An electron in a hard sphere with a cubic field

In atomic units and without spin, H = ½p² − 40(x⁴ + y⁴ + z⁴ − 3x²y² − 3y²z² − 3z²x²) in the continuum ball r < 1, with ψ = 0 at its wall. Enclose E, the lowest level with L_z ≡ 0 mod 4, even parity in y and even parity in z. Levels are counted within that sector.

Bounds are rounded outwards (lower ones and floors down, upper ones up). Gaps come from the printed numbers.

Split off U = −40(x⁴ + y⁴ + z⁴ − 3x²y² − 3y²z² − 3z²x²), which is at least −40 in the ball. The rest separates, and local energies bound its first levels:
level | orbital (m) | at least | with U = −40
1 | 1s | 4.93 | −35.07
2 | 3d (0) | 16.60 | −23.40
3 | 2s | 19.73 | −20.27
4 | 5g (0) | 33.47 | −6.53
5 | 5g (4) | 33.47 | −6.53
6 | 4d (0) | 41.35 | 1.35
7 | 3s | 44.41 | 4.41
8 | 7i (0) | 55.25 | 15.25
9 | 7i (4) | 55.25 | 15.25
10 | 6g (0) | 68.50 | 28.50

Try f = (1 − r)Y(0, 0), where Y(ℓ, m) are normalized spherical harmonics with Condon–Shortley signs, taken real and going as cos mφ.
  (x⁴ + y⁴ + z⁴ − 3x²y² − 3y²z² − 3z²x²)Y(0, 0) = r⁴[(√35/21)Y(4, 4) + (1/3)Y(4, 0)], and ⟨r⁴⟩ = 5/42.
With ⟨½p²⟩ = 5, E ≤ 5, and the variance is 15.66. Temple's bound E ≥ ⟨H⟩ − variance/(ρ − ⟨H⟩) needs a floor ρ under level 2 but above ⟨H⟩, and −23.40 is too low.

To raise it, replace U by sU − 40(1 − s), so that every level rises with s. A floor ρ for one level then stays valid at larger s. There, each negative root of (H − ρ)v = μ(H − ρ)²v in a basis gives a floor ρ + 1/μ for one of the levels below (Lehmann). With 100 polynomials, and each s chosen beforehand from their Ritz values:
s | floor used | new floors, from level 1 | seconds, given the matrices
0.3 | 28.50 for level 10 | −23.10, −12.26, −8.39, 4.51, 5.28, 12.63, 16.42, 26.36, 28.20 | 0.005
0.5 | 26.36 for level 8 | −15.16, −4.94, −0.62, 11.85, 13.06, 20.16, 24.44 | 0.004
0.6 | 24.44 for level 7 | −11.20, −1.32, 3.22, 15.53, 16.92, 23.93 | 0.004
0.75 | 23.93 for level 6 | −5.28, 4.07, 8.90, 21.05, 22.66 | 0.004
1 | 21.05 for level 4 | 4.54, 12.91, 18.17 | 0.004
With ρ = 12.91 as the floor for level 2, the single function f gives E ≥ 5.000 − 15.66/7.91 ≥ 3.0. Three orthogonal functions, each normalized, do better:
function | row of H | row of H² | coefficient
(1 − r)Y(0, 0) | 5.00, −2.11, −2.49 | 40.66, −89.69, −106.12 | 20
r⁴(1 − r)Y(4, 4) | −2.11, 36.88, −1.79 | −89.69, 2277.54, −130.56 | 1
r⁴(1 − r)Y(4, 0) | −2.49, −1.79, 36.28 | −106.12, −130.56, 2233.40 | 1
That mixture has ⟨H⟩ ≈ 1885.58/402 ≈ 4.69, ⟨H²⟩ ≈ 12681.42/402 ≈ 31.55 and variance 9.55, so 3.5 ≤ E ≤ 4.7.

Lehmann's lower bound is Temple's for the best mixture. Here it and Ritz's upper bound use polynomials in r, x, y and z that vanish at the wall, and Δ ≈ 8.37 is the distance to level 2.
degree | functions | Lehmann from 12.91 | Ritz | gap/Δ | seconds, given the matrices
1 | 1 | 3.0 | 5.1 | 0.25 | 0.003
2 | 2 | 3.1 | 5.1 | 0.24 | 0.003
3 | 4 | 3.8 | 5.0 | 0.14 | 0.008
4 | 6 | 3.9 | 5.0 | 0.13 | 0.006
5 | 10 | 4.13 | 4.60 | 0.056 | 0.003
7 | 20 | 4.491 | 4.547 | 0.0067 | 0.003
9 | 35 | 4.516 | 4.542 | 0.0031 | 0.004
11 | 56 | 4.53962 | 4.54044 | 9.8e-5 | 0.005
14 | 100 | 4.540387 | 4.540400 | 1.6e-6 | 0.007
The first floor, −23.40, is below E itself.

The best function has ⟨x⁴ + y⁴ + z⁴ − 3x²y² − 3y²z² − 3z²x²⟩ ≈ 0.0227 (f has 0), and its largest weights are 0.9836 on Y(0, 0), 0.0094 on Y(4, 0), 0.0067 on Y(4, 4), 1.1e-4 on Y(6, 4) and 3.6e-5 on Y(8, 0) (uncertified).

Scaling the applied field:
factor | steps in s | level 2's floor before | after | lower | upper
0.1 | 1 | 12.60 | 15.41 | 4.9315 | 4.9316
0.3 | 1 | 4.60 | 15.74 | 4.9045 | 4.9046
0.7 | 4 | −11.40 | 14.28 | 4.7566 | 4.7567
1 | 5 | −23.40 | 12.91 | 4.5403 | 4.5404
1.3 | 7 | −35.40 | 6.81 | 4.1960 | 4.1964